Casimir bounds for Fe₆ as a closed ladder of 3 rungs with crossed diagonals

All 6 sites are Fe³⁺ (s = 5/2). H = Σ J Sᵢ·Sⱼ over 15 bonds (model values, cm⁻¹):
J = 50 on 1–4, 2–5, 3–6
J = 20 on 1–5, 1–6, 2–4, 2–6, 3–4, 3–5
J = 10 on 1–2, 1–3, 2–3, 4–5, 4–6, 5–6
Bound E₀, the lowest of its 46,656 energies, by splitting H into solvable pieces.

Bounds are rounded outwards (lower ones down, upper ones up). Gaps, the slack and its shares come from the printed numbers.

If H is a sum of pieces, E₀ is at least the sum of their lowest eigenvalues. S(A) sums the spins on the sites A, so S(A)² = Σ s(s+1) + 2Σ Sᵢ·Sⱼ. Two such spins of sizes a and b, coupled to c (written a ⊗ b → c), have S(A)·S(B) = [c(c+1) − a(a+1) − b(b+1)]/2. Images are under the 12 symmetries generated by (2 3)(5 6), (1 2)(4 5) and (1 4)(2 5)(3 6).

Minimizing each bond, E₀ ≥ −6×10×(5/2)×(5/2 + 1) − 3×50×(5/2)×(5/2 + 1) − 6×20×(5/2)×(5/2 + 1) = −2887.5. That would need S₁·S(2…6) = −5×8.75 = −43.75, below its minimum −33.75.

A star is a site with some of its neighbours. A linear program shares the couplings among stars:
  5 S₁·S(2,4,5,6) ≥ −5×(5/2)×(10 + 1) = −137.5 [12 images]
  30 S₁·S₄ ≥ −30×(5/2)×(5/2 + 1) = −262.5; likewise S₂·S₅ and S₃·S₆
Pairs in several pieces get their full J: 2×5 = 10 on 1–2; 30 + 4×5 = 50 on 1–4; 4×5 = 20 on 1–5 (and pairs equivalent by symmetry). So E₀ ≥ −12×137.5 − 3×262.5 = −2437.5. No weights do better: ⟨Sᵢ·Sⱼ⟩ = −6.25 on 1–2, 1–3, 1–5, 1–6, 2–3, 2–4, 2–6, 3–4, 3–5, 4–5, 4–6, 5–6; −8.75 on 1–4, 2–5, 3–6 obeys all such inequalities at this energy. But it makes S(1…6)² = 52.5 + 2×(−12×6.25 − 3×8.75) = −150, below its minimum 0.

Adding cliques:
  5 S(1,2,4,5)² ≥ 0; likewise S(1,3,4,6)² and S(2,3,5,6)²
  5 S₁·S(4,5) ≥ −5×(5/2)×(5 + 1) = −75 [12 images]
  10 S₁·S₄ ≥ −10×(5/2)×(5/2 + 1) = −87.5; likewise S₂·S₅ and S₃·S₆
Pairs in several pieces get their full J: 3×10 + 4×5 = 50 on 1–4; 10 + 2×5 = 20 on 1–5 (and pairs equivalent by symmetry). Subtract the squares' s(s+1) terms, 60×8.75 = 525. So E₀ ≥ −12×75 − 3×87.5 − 525 = −1687.5. Bicliques such as S(1,2)·S(3,4,5,6) gain nothing.

Any state's mean energy bounds E₀ from above. A collinear state with 4, 5, 6 down frustrates 1–2, 1–3, 2–3, 4–5, 4–6, 5–6 and gives −3×312.5 − 6×125 + 6×62.5 = −1312.5. In a coupled state Sᵢ acts as gᵢS(A) (projection theorem), with g = 1 at first. Joining A to B adds the energy K times the product S(A)·S(B), where K = Σ J gᵢgⱼ over the bonds between them:
  Align S(1,2,3) to 15/2: g = 1/3, inner bonds 3×10×6.25 = 187.5.
  Align S(4,5,6) to 15/2: g = 1/3, inner bonds 3×10×6.25 = 187.5.
  S(1,2,3) with S(4,5,6), 15/2 ⊗ 15/2 → 0: product (0 − 63.75 − 63.75)/2 = −63.75, K = 3×50×(1/3)×(1/3) + 6×20×(1/3)×(1/3) = 30, energy −1912.5.
So E₀ ≤ 2×187.5 − 1912.5 = −1537.5, with S = 0.

method | certified E₀ | relative gap to −1584.8
15 bonds | ≥ −2887.5 | 82%
+ 156 stars | ≥ −2437.5 | 54%
+ 42 cliques | ≥ −1687.5 | 6.5%
+ 130 bicliques | ≥ −1687.5 | 6.5%
+ mixtures of S(A)², S(B)², S(A)·S(B) (<0.1 s) | ≥ −1687.5 | 6.5%
SDP, ⟨O†O⟩ ≥ 0 for O linear in the spins (3 moments, <0.1 s) | ≥ −1837.6 | 16%
SDP, O quadratic (20 moments, <0.1 s) | ≥ −1587.6 | 0.18%
collinear | ≤ −1312.5 | 17%
coupled | ≤ −1537.5 | 3.0%
diagonalization (blocks ≤ 609, 0.5 s) | −1584.9 to −1584.8 | 0

Uncertified ⟨Sᵢ·Sⱼ⟩, averaged over images, in the ground state (coupled state in brackets): 5.78 (6.25) on 1–2, −7.92 (−7.08) on 1–4, −6.20 (−7.08) on 1–5. The last split's slack, −1584.8 + 1687.5 = 102.7, divides among its pieces by how far their means in that state (from unrounded correlations) exceed their minima:
piece | mean | minimum | share with images
5 S₁·S(4,5) | −70.6 | −75 | 51%
5 S(1,2,4,5)² | 8.3 | 0 | 24%
10 S₁·S₄ | −79.2 | −87.5 | 24%
Rounding makes the shares total 99%.

Diagonalization finds S = 0 for the ground state. It puts other total spins, led by 1, above −1553.9, so at least 30.9 cm⁻¹ higher.